Whole electrons as constraints: HPB⁻ as the B–P bond stretches, (6e, 6o)

The model geometry is Cs, with these bond lengths in Å: B–P 1.79; P–H 1.49. Angle: H–P–B 57°. From there B–P is set to r = 1.79, 3.6, 4.5 and 5.7 Å, the pieces moving rigidly. At each point H is the Coulomb Hamiltonian of 6 electrons in the 6 active orbitals of a ¹A′ CASSCF/def2-SVP solution, with 8 inner orbitals (7 a′, 1 a″) kept full. This finite model is defined by its integrals in double precision, and its lower bounds say nothing about the continuum.

The active orbitals are rotated to diagonalize their Löwdin population on one side of the bond, A (B), assigned to A if that exceeds ½, and made natural within each side. At 5.7 Å, A has orbitals 1, 2, 3 and 4 of these (Cs labels):
1 (a′): B 2s
2 (a″): B 2pπ
3 (a′): B 2p
4 (a′): B 2p
5 (a′): P 3p
6 (a″): P 3pπ

E(r) is H's lowest singlet eigenvalue, in millihartree (mEh) from −365.822 hartree, and the stretching energy is E(5.7 Å) − E(1.79 Å). Do the density-matrix lower bounds share out fractions of an electron, and what does it buy to forbid that?

Energy bounds are rounded outwards (lower ones down, upper ones up). The gaps and percentages that follow come from the printed numbers.

⟨H⟩ is linear in the one- and two-electron density matrices (the moments), so its minimum under conditions that every state obeys is a lower bound, here certified in interval arithmetic. The minimizing moments are called the optimum. With annihilators a, occupations n = a†a and their total N, ⟨B†B⟩ ≥ 0 for any linear combination B of monomials aa (D), a†a† (Q) or a†a (G). For aaa (T1) or a†aa (T2), the three-electron terms cancel in ⟨B†B + BB†⟩ ≥ 0. The moments are spin-invariant, and obey the sum rules ⟨X(N − 6)⟩ = ⟨XS_z⟩ = 0 for X = 1 or a†a.

A count K, meaning a sum of occupations with integer coefficients, has integer eigenvalues, so ⟨(K − j)(K − j − 1)⟩ ≥ 0 for every whole j. This cut is linear in the moments. It says that if ⟨K⟩ has the fractional part f, then K's variance is at least f(1 − f), where G only asks for 0.

Full CI gives a numerically exact trial state Ψ, and a stretching energy of 153.857 mEh. Each lower bound below is followed by its gap to the trial energy, as a share of that. N_A counts the active electrons on A, and is listed by its mean and variance (rounded and uncertified). A ! marks a variance that no state could have.
r | E ≤ | N_A in Ψ | E ≥ by DQG | its N_A | E ≥ by DQG+T1+T2 | its N_A
1.79 Å | −0.343 | 3.398, 0.590 | −5.17 (3.1%) | 3.403, 0.568 | −0.546 (0.13%) | 3.398, 0.587
3.6 Å | 130.54 | 3.237, 0.193 | 106.6 (16%) | 3.375, 0.095 ! | 119.25 (7.3%) | 3.365, 0.092 !
4.5 Å | 146.407 | 3.047, 0.045 | 123.5 (15%) | 3.283, 0.016 ! | 135.11 (7.3%) | 3.240, 0.018 !
5.7 Å | 153.514 | 3.003, 0.003 | 125.0 (19%) | 3.295, 0.002 ! | 136.56 (11%) | 3.259, 0.003 !
So at 5.7 Å, DQG and DQG+T1+T2 share the charge between the sides as no state or mixture of states could.

At 5.7 Å, Ψ has the leading weights |210021⟩ 0.940, |010221⟩ 0.029, |012021⟩ 0.027, |211011⟩ 0.0031 (digits are occupations), and the mean occupations 1.89, 1.00, 0.06, 0.06, 2.00, 1.00. The DQG optimum has 1.85, 1.09, 0.09, 0.26, 1.41, 1.30. A search over coefficients 0 and ±1 now adds, at first one at a time, cuts that are violated by over 0.001 (n with no arrow counts both spins). Each line describes the optimum under the cuts above it, only the first few are shown, and a sum marked ≈ was taken before rounding. From DQG, each line's cut is the best of up to six tried, except an opening one for N_A.

From DQG, where E ≥ 125.0:
K = N_A = n₁ + n₂ + n₃ + n₄ has the mean 1.848 + 1.091 + 0.092 + 0.263 ≈ 3.295 and, from its terms' variances and covariances, the variance 0.278 + 0.084 + 0.168 + 0.259 + 2(0.039 − 0.157 − 0.165 − 0.014 − 0.101 + 0.005) ≈ 0.002, below 0.295×0.705 = 0.208 (in Ψ, 3.003 and 0.003). Imposing ⟨(K − 3)(K − 4)⟩ ≥ 0 gives E ≥ 147.50, with 79% of the gap closed.
K = n₁↑ + n₆↑ − n₁↓ has the mean 0.503 and the variance 0.214, below 0.503×0.497 = 0.250 (in Ψ, 0.500 and 0.251). Imposing ⟨K(K − 1)⟩ ≥ 0 gives E ≥ 148.61, with 83% of the gap closed so far.
K = n₁↑ + n₅ + n₆ has the mean 3.923 and the variance 0.049, below 0.923×0.077 = 0.071 (in Ψ, 3.940 and 0.056). Imposing ⟨(K − 3)(K − 4)⟩ ≥ 0 gives E ≥ 148.85, with 84% of the gap closed so far.
K = n₁↑ + n₂↓ + n₃↓ + n₄↑ has the mean 1.502 and the variance 0.232, below 0.502×0.498 = 0.250 (in Ψ, 1.502 and 0.252). Imposing ⟨(K − 1)(K − 2)⟩ ≥ 0 gives E ≥ 149.04, with 84% of the gap closed so far.
K = n₁↑ + n₅↑ − n₁↓ has the mean 0.9779 and the variance 0.0148, below 0.9779×0.0221 = 0.0216 (in Ψ, 0.9984 and 0.0033). Imposing ⟨K(K − 1)⟩ ≥ 0 gives E ≥ 149.19, with 85% of the gap closed so far.

From DQG+T1+T2, where E ≥ 136.56:
K = N_A = n₁ + n₂ + n₃ + n₄ has the mean 3.259 and the variance 0.003, below 0.259×0.741 = 0.192 (in Ψ, 3.003 and 0.003). Imposing ⟨(K − 3)(K − 4)⟩ ≥ 0 gives E ≥ 153.509, with 99.97% of the gap closed.

At 3.6 Å, the orbitals are 1 [B 2s, a′], 2 [B 2pπ, a″], 3 [B 2p, a′], 4 [B 2p, a′], 5 [P 3p, a′] and 6 [P 3pπ, a″], with the first 4 on A. Ψ has the leading weights |210021⟩ 0.597, |211011⟩ 0.211, |201012⟩ 0.120, |010221⟩ 0.019, and the mean occupations 1.90, 0.87, 0.40, 0.06, 1.63, 1.14. The DQG optimum has 1.85, 0.83, 0.60, 0.09, 1.40, 1.23.

From DQG, where E ≥ 106.6:
K = N_A = n₁ + n₂ + n₃ + n₄ has the mean 1.854 + 0.830 + 0.601 + 0.090 ≈ 3.375 and, from its terms' variances and covariances, the variance 0.264 + 0.268 + 0.289 + 0.169 + 2(−0.029 − 0.075 − 0.159 − 0.169 − 0.053 + 0.039) ≈ 0.095, below 0.375×0.625 = 0.234 (in Ψ, 3.237 and 0.193). Imposing ⟨(K − 3)(K − 4)⟩ ≥ 0 gives E ≥ 117.04, with 44% of the gap closed.
K = n₁↑ + n₆↑ − n₁↓ has the mean 0.618 and the variance 0.204, below 0.618×0.382 = 0.236 (in Ψ, 0.568 and 0.246). Imposing ⟨K(K − 1)⟩ ≥ 0 gives E ≥ 118.20, with 48% of the gap closed so far.
K = n₁↑ + n₂↓ + n₃↓ + n₅↓ + n₆↓ − n₁↓ − n₂↑ − n₃↑ − n₆↑ has the mean 0.739 and the variance 0.169, below 0.739×0.261 = 0.193 (in Ψ, 0.814 and 0.156). Imposing ⟨K(K − 1)⟩ ≥ 0 gives E ≥ 118.35, with 49% of the gap closed so far.
K = n₁↑ + n₅↑ − n₁↓ has the mean 0.741 and the variance 0.178, below 0.741×0.259 = 0.192 (in Ψ, 0.814 and 0.152). Imposing ⟨K(K − 1)⟩ ≥ 0 gives E ≥ 118.90, with 51% of the gap closed so far.

From DQG+T1+T2, where E ≥ 119.25:
K = N_A = n₁ + n₂ + n₃ + n₄ has the mean 3.365 and the variance 0.092, below 0.365×0.635 = 0.232 (in Ψ, 3.237 and 0.193). Imposing ⟨(K − 3)(K − 4)⟩ ≥ 0 gives E ≥ 127.48, with 73% of the gap closed.

The lower bounds after up to 33 such cuts each (at most 12 a round), with the share of each gap that the cut for N_A alone closes, and that all of them close (– if the search found none violated by over 0.001 at the start, or there was no gap):
r | DQG and cuts | N_A alone | all cuts | DQG+T1+T2 and cuts | N_A alone | all cuts
1.79 Å | −5.06 (3.1%) | – | 2.3% | −0.546 (0.13%) | – | –
3.6 Å | 118.97 (7.5%) | 44% (E ≥ 117.04) | 52% | 127.48 (2.0%) | 73% (E ≥ 127.48) | 73%
4.5 Å | 140.69 (3.7%) | 69% (E ≥ 139.27) | 75% | 146.230 (0.12%) | 98% (E ≥ 146.230) | 98%
5.7 Å | 149.48 (2.6%) | 79% (E ≥ 147.50) | 86% | 153.509 (0.0032%) | 99.97% (E ≥ 153.509) | 99.97%

At 5.7 Å, DQG with cuts (5.5 s, the whole search included) is tighter than DQG+T1+T2 without (1.3 s). In this orbital space the stretching energy is at least 125.0 − (−0.343) = 125.343 mEh by DQG, and at least 153.509 − (−0.343) = 153.852 by DQG+T1+T2 and cuts.